Confinement by zero-point motion across flat valleys

(a) A particle in three dimensions has H = −∇² + V with V = x²y²/2 + x²z²/2 + 2y²z² (ħ²/2m = 1). E₀ is its lowest energy. V vanishes along every axis. Show that the spectrum is discrete all the same, and enclose E₀.
(b) As in (a), with V = x²y²/2 + 8x²z² + 2y²z².
(c) As in (a), with V = x²y²/2 + 18x²z² + 2y²z².

Bounds are rounded outwards (lower ones down, upper ones up), and the constant 1.018 is rounded down. Percentage gaps come from the rounded numbers as printed.

(a) Split each term 2kx²y² of V into equal halves. One borrows a share s of y's kinetic energy, with −s∂²/∂y² + kx²y² ≥ √(sk)|x|, and the other borrows likewise from x. What is left separates, and −μ∂²/∂x² + g|x| ≥ 1.018(μg²)^(1/3) by the first zero of Ai′. That operator has a discrete spectrum, so H has too.

Let x lend 1/4, y lend 1/4 and z lend 1/4 to each term that contains it. Then
  x: μ = 1 − 2(1/4) = 1/2, g = √((1/4)·(1/4)) + √((1/4)·(1/4)) = 1/4 + 1/4 = 1/2, μg² = 1/8
  y: μ = 1 − 2(1/4) = 1/2, g = √((1/4)·(1/4)) + √((1/4)·1) = 1/4 + 1/2 = 3/4, μg² = 9/32
  z: μ = 1 − 2(1/4) = 1/2, g = √((1/4)·(1/4)) + √((1/4)·1) = 1/4 + 1/2 = 3/4, μg² = 9/32
so E₀ ≥ 1.018[(1/8)^(1/3) + (9/32)^(1/3) + (9/32)^(1/3)] > 1.84.

Upper bound. Let ψ² be Gaussian with variances (α, β, δ) and mean 0, so that its kinetic energy is 1/(4α) + 1/(4β) + 1/(4δ). Here ⟨V⟩ = αβ/2 + αδ/2 + 2βδ. With α = 1, β = 1/2 and δ = 1/2, E₀ ≤ (1/4 + 1/2 + 1/2) + (1/4 + 1/4 + 1/2) = 9/4 = 2.25.

So 1.84 ≤ E₀ ≤ 2.25, a gap of 18% of the upper bound.

(b) Let x lend 1/4, y lend 1/4 and z lend 1/4 to each term that contains it. Then
  x: μ = 1 − 2(1/4) = 1/2, g = √((1/4)·(1/4)) + √((1/4)·4) = 1/4 + 1 = 5/4, μg² = 25/32
  y: μ = 1 − 2(1/4) = 1/2, g = √((1/4)·(1/4)) + √((1/4)·1) = 1/4 + 1/2 = 3/4, μg² = 9/32
  z: μ = 1 − 2(1/4) = 1/2, g = √((1/4)·4) + √((1/4)·1) = 1 + 1/2 = 3/2, μg² = 9/8
so E₀ ≥ 1.018[(25/32)^(1/3) + (9/32)^(1/3) + (9/8)^(1/3)] > 2.66.

Upper bound. Here ⟨V⟩ = αβ/2 + 8αδ + 2βδ. With α = 2/5, β = 3/5 and δ = 1/5, E₀ ≤ (5/8 + 5/12 + 5/4) + (3/25 + 16/25 + 6/25) = 79/24 < 3.30.

So 2.66 ≤ E₀ ≤ 3.30, a gap of 19% of the upper bound.

(c) Let x lend 1/4, y lend 1/4 and z lend 1/4 to each term that contains it. Then
  x: μ = 1 − 2(1/4) = 1/2, g = √((1/4)·(1/4)) + √((1/4)·9) = 1/4 + 3/2 = 7/4, μg² = 49/32
  y: μ = 1 − 2(1/4) = 1/2, g = √((1/4)·(1/4)) + √((1/4)·1) = 1/4 + 1/2 = 3/4, μg² = 9/32
  z: μ = 1 − 2(1/4) = 1/2, g = √((1/4)·9) + √((1/4)·1) = 3/2 + 1/2 = 2, μg² = 2
so E₀ ≥ 1.018[(49/32)^(1/3) + (9/32)^(1/3) + 2^(1/3)] > 3.12.

Upper bound. Here ⟨V⟩ = αβ/2 + 18αδ + 2βδ. With α = 1/4, β = 3/4 and δ = 3/16, E₀ ≤ (1 + 1/3 + 4/3) + (3/32 + 27/32 + 9/32) = 373/96 < 3.89.

So 3.12 ≤ E₀ ≤ 3.89, a gap of 20% of the upper bound.